Stability against breakup of a negative biexciton with hole mass 3 and electron masses 3, 3 and 1 in a plane

Five point charges move in a continuous plane, with H = Σ pᵢ²/2mᵢ + Σᵢ<ⱼ qᵢqⱼ/rᵢⱼ and ħ = 1. Particles 1 to 5 have charges +1, +1, −1, −1, −1 and masses 3, 3, 3, 3, 1. E is the bottom of the spectrum, at zero total momentum, with identical particles symmetric in space. Labels such as 13 name groups of particles. Is there a bound state, and by how much?

All bounds are rounded outwards (lower ones down, upper ones up). Percentages come from the printed numbers and, except the first trial function's, are rounded down.

By the HVZ theorem the continuum starts at the lowest breakup into two fragments. A trial energy proves binding only against lower bounds on those. A fragment with no attraction counts as 0, and a pair with attraction −g/r and ν = 1/mᵢ + 1/mⱼ has −2g²/ν. Triples are bounded below by a verified local energy (Barta) or by their pairs, and quadruples by a splitting into triples. Upper bounds come from Gaussians or from their own breakups. Rounded outwards:
13, 14, 23, 24: g = 1, ν = 2/3, energy −3
15, 25: g = 1, ν = 4/3, energy −1.5
123, 124: [−3.3913, −3.3647], at least 12% below its pair 13
125: [−1.7412, −1.7306], at least 15% below its pair 15
134, 234: [−3.3913, −3.3647], at least 12% below its pair 13
135, 145, 235, 245: [−3.0092, −3.0004], at least 0.013% below its pair 13
1234: [−7.6831, −6.5786]
1235, 1245: [−5.7147, −4.9500]
1345, 2345: [−3.7658, −3.3647]

The breakups, up to symmetry, are:
fragments | their charges | energy
1234 + 5 | 0, −1 | [−7.6831, −6.5786]
135 + 24 | −1, 0 | [−6.0092, −6.0004]
1235 + 4 | 0, −1 | [−5.7147, −4.9500]
134 + 25 | −1, 0 | [−4.8913, −4.8647]
123 + 45 | +1, −2 | [−3.3913, −3.3647]
1345 + 2 | −2, +1 | [−3.7658, −3.3647]
125 + 34 | +1, −2 | [−1.7412, −1.7306]
345 + 12 | −3, +2 | 0
The lowest is 1234 + 5.

A first trial function is exp(−Σ aᵢⱼrᵢⱼ²), with a₁₃ = a₁₄ = a₂₃ = a₂₄ = 1.5, a₁₅ = a₂₅ = 0.0060 and the rest zero. Its kinetic energy is Σaν ≈ (4 × 1.5 × 2/3 + 2 × 0.0060 × 4/3) ≈ 4.02. Each ⟨1/r⟩ is √(2π/Ω), where Ω is the pair's resistance in a network of conductances aᵢⱼ: Ω₁₂ = 0.6653, Ω₁₃ = Ω₁₄ = Ω₂₃ = Ω₂₄ = 0.4997, Ω₁₅ = Ω₂₅ = 83.50, Ω₃₄ = 0.6667, Ω₃₅ = Ω₄₅ = 83.67. The potential energy is 3.073 − 4 × 3.546 − 2 × 0.2743 + 3.070 + 2 × 0.2740 ≈ −8.04. The total, about −4.02, is 48% short of −7.6831.

Sums of such Gaussians, symmetrized and with every aᵢⱼ locally optimized as a random search adds terms, under a growing cap on their widths, give in ball arithmetic the upper bounds U. Margins are relative, and rounded down.
Gaussians | U | margin below −7.6831 | below −6.5786 (no proof) | seconds
1 | −5.41 | −29.6% | −17.8% | 0.09
4 | −6.26 | −18.6% | −4.85% | 0.4
12 | −6.53 | −15.1% | −0.739% | 1.2
35 | −6.5833 | −14.4% | 0.0714% | 2.6
100 | −6.6034 | −14.1% | 0.376% | 6.8
300 | −6.6070 | −14.1% | 0.431% | 39

The best U is 0.028 below the fragments' own upper bound, but two upper bounds prove nothing. Binding stays unproved until 1234 + 5 can be shown to lie above −6.6070. A separate splitting of H into triples gives E ≥ −9.225, so the binding energy is at most 2.65.

In the last trial state (⟨1/r⟩ is rounded so as to raise the energy, and ⟨r⟩ is uncertified):
pairs | qᵢqⱼ | ⟨1/r⟩ | ⟨r⟩ | ⟨r⟩ of the pair alone
12 | +1 | 2.5529 | 0.606 | –
13, 14, 23, 24 | −1 | 4.5032 | 0.469 | 0.333
15, 25 | −1 | 0.88729 | 2.78 | 0.667
34 | +1 | 2.5284 | 0.613 | –
35, 45 | +1 | 0.74611 | 2.81 | –